Bounding H² instead of H: the Ising model in a tilted field on a single bond

Each site has a spin ½ with Pauli matrices X, Y, Z, and a string is a product of these. Enclose the lowest eigenvalue E₀ of
  (a) H = −3Z₁Z₂ − X₁ − X₂ − 2Z₁ − 2Z₂
  (b) H = Z₁Z₂ − 4X₁ − 4X₂ − Z₁ − Z₂
  (c) H = −Z₁Z₂ − 3X₁ − 3X₂ − Z₁ − Z₂

Bounds, including intermediate ones, are rounded outwards (lower ones down, upper ones up). Percentages come from the rounded numbers as printed.

(a) A sum Σ aP of mutually anticommuting strings squares to Σ a², so it is at least −√(Σ a²). Splitting the terms into such groups,
  −X₁ − 2Z₁ ≥ −√(1 + 4) = −√5
  −X₂ − 3Z₁Z₂ ≥ −√(1 + 9) = −√10
  −2Z₂ ≥ −2
and E₀ ≥ −2 − √5 − √10 ≥ −7.3984.

In H², only commuting pairs leave cross terms:
  2(−3Z₁Z₂)(−2Z₁) = 12Z₂
  2(−3Z₁Z₂)(−2Z₂) = 12Z₁
  2(−X₁)(−X₂) = 2X₁X₂
  2(−X₁)(−2Z₂) = 4X₁Z₂
  2(−X₂)(−2Z₁) = 4Z₁X₂
  2(−2Z₁)(−2Z₂) = 8Z₁Z₂
So H² = 19 + 12Z₂ + 12Z₁ + 2X₁X₂ + 4X₁Z₂ + 4Z₁X₂ + 8Z₁Z₂.

Grouping again,
  12Z₁ + 2X₁X₂ + 4X₁Z₂ ≤ √(144 + 4 + 16) = 2√41
  4Z₁X₂ + 12Z₂ ≤ √(16 + 144) = 4√10
  8Z₁Z₂ ≤ 8
Thus H² ≤ 27 + 4√10 + 2√41 and E₀ ≥ −7.2427.

Squaring once more helps. B = H² − 19 has B² = 388 + 288Z₁Z₂ + 96X₁ + 192Z₁ + 96X₂ + 192Z₂, where
  96X₁ + 192Z₁ ≤ √(9216 + 36864) = 96√5
  96X₂ + 288Z₁Z₂ ≤ √(9216 + 82944) = 96√10
  192Z₂ ≤ 192
so B ≤ 33.1398 and E₀ ≥ −7.2208.

For an upper bound, start from the state with Z₁ = Z₂ = 1. With c = cos θ and s = sin θ, U = exp(iθG/2) has U†PU = cP + i·sPG if P anticommutes with G. Apply U in turn for
  G = Y₂, c₁ = 40/41, s₁ = −9/41
  G = Y₁, c₂ = 40/41, s₂ = −9/41
Only products of the fixed strings have nonzero means in the starting state, so ⟨Z₁Z₂⟩ = c₁c₂ = 1600/1681, ⟨X₁⟩ = −s₂ = 9/41, ⟨X₂⟩ = −s₁ = 9/41, ⟨Z₁⟩ = c₂ = 40/41, ⟨Z₂⟩ = c₁ = 40/41. This gives ⟨H⟩ = −3·(1600/1681) − 9/41 − 9/41 − 2·(40/41) − 2·(40/41) ≤ −7.1969.

Hence −7.2208 ≤ E₀ ≤ −7.1969, a gap of 0.33% of the trial energy's depth below the spectrum's mean (at 0). Numerically (uncertified) E₀ ≈ −7.2009, so the lower bound has 83% of the slack.

(b) Grouping the terms,
  −4X₁ − Z₁ ≥ −√(16 + 1) = −√17
  −4X₂ − Z₂ ≥ −√(16 + 1) = −√17
  Z₁Z₂ ≥ −1
and E₀ ≥ −1 − 2√17 ≥ −9.2463.

The cross terms are
  2(Z₁Z₂)(−Z₁) = −2Z₂
  2(Z₁Z₂)(−Z₂) = −2Z₁
  2(−4X₁)(−4X₂) = 32X₁X₂
  2(−4X₁)(−Z₂) = 8X₁Z₂
  2(−4X₂)(−Z₁) = 8Z₁X₂
  2(−Z₁)(−Z₂) = 2Z₁Z₂
So H² = 35 − 2Z₂ − 2Z₁ + 32X₁X₂ + 8X₁Z₂ + 8Z₁X₂ + 2Z₁Z₂. Shifting H cancels Z₂, Z₁ and Z₁Z₂: (H − 1)² = 36 + 32X₁X₂ + 8X₁Z₂ + 8X₁ + 8Z₁X₂ + 8X₂.

Grouping again,
  8X₂ + 8X₁Z₂ ≤ √(64 + 64) = 8√2
  32X₁X₂ + 8Z₁X₂ ≤ √(1024 + 64) = 8√17
  8X₁ ≤ 8
Thus (H − 1)² ≤ 44 + 8√2 + 8√17 and E₀ ≥ −8.3968.

For an upper bound, take the state (unnormalized, with Z = 1 on ↑):
  3|↑↑⟩ + 3|↑↓⟩ + 3|↓↑⟩ + 2|↓↓⟩ on sites 1 and 2, with ⟨X₁⟩ = ⟨X₂⟩ = 30/31, ⟨Z₁⟩ = ⟨Z₂⟩ = 5/31, ⟨Z₁Z₂⟩ = −5/31
This gives ⟨H⟩ = −5/31 − 4·(30/31) − 4·(30/31) − 5/31 − 5/31 = −255/31 ≤ −8.2258.

Hence −8.3968 ≤ E₀ ≤ −8.2258, a gap of 2.1% of the trial energy's depth below the spectrum's mean (at 0). Numerically E₀ ≈ −8.2544, so the lower bound has 83% of the slack.

(c) Grouping the terms,
  −3X₁ − Z₁ ≥ −√(9 + 1) = −√10
  −3X₂ − Z₂ ≥ −√(9 + 1) = −√10
  −Z₁Z₂ ≥ −1
and E₀ ≥ −1 − 2√10 ≥ −7.3246.

The cross terms are
  2(−Z₁Z₂)(−Z₁) = 2Z₂
  2(−Z₁Z₂)(−Z₂) = 2Z₁
  2(−3X₁)(−3X₂) = 18X₁X₂
  2(−3X₁)(−Z₂) = 6X₁Z₂
  2(−3X₂)(−Z₁) = 6Z₁X₂
  2(−Z₁)(−Z₂) = 2Z₁Z₂
So H² = 21 + 2Z₂ + 2Z₁ + 18X₁X₂ + 6X₁Z₂ + 6Z₁X₂ + 2Z₁Z₂.

Grouping again,
  18X₁X₂ + 6Z₁X₂ + 2Z₂ ≤ √(324 + 36 + 4) = 2√91
  6X₁Z₂ + 2Z₁Z₂ ≤ √(36 + 4) = 2√10
  2Z₁ ≤ 2
Thus H² ≤ 23 + 2√10 + 2√91 and E₀ ≥ −6.9573.

Squaring once more helps. B = H² − 21 has B² = 408 + 8Z₁Z₂ + 24X₁ + 8Z₁ + 24X₂ + 8Z₂, where
  24X₁ + 8Z₁ ≤ √(576 + 64) = 8√10
  24X₂ + 8Z₂ ≤ √(576 + 64) = 8√10
  8Z₁Z₂ ≤ 8
so B ≤ 21.6009 and E₀ ≥ −6.5270.

For an upper bound, take the state:
  7|↑↑⟩ + 4|↑↓⟩ + 4|↓↑⟩ + 3|↓↓⟩ on sites 1 and 2, with ⟨X₁⟩ = ⟨X₂⟩ = 8/9, ⟨Z₁⟩ = ⟨Z₂⟩ = 4/9, ⟨Z₁Z₂⟩ = 13/45
This gives ⟨H⟩ = −13/45 − 3·(8/9) − 3·(8/9) − 4/9 − 4/9 = −293/45 ≤ −6.5111.

Hence −6.5270 ≤ E₀ ≤ −6.5111, a gap of 0.24% of the trial energy's depth below the spectrum's mean (at 0). Numerically E₀ ≈ −6.5154, so the lower bound has 73% of the slack.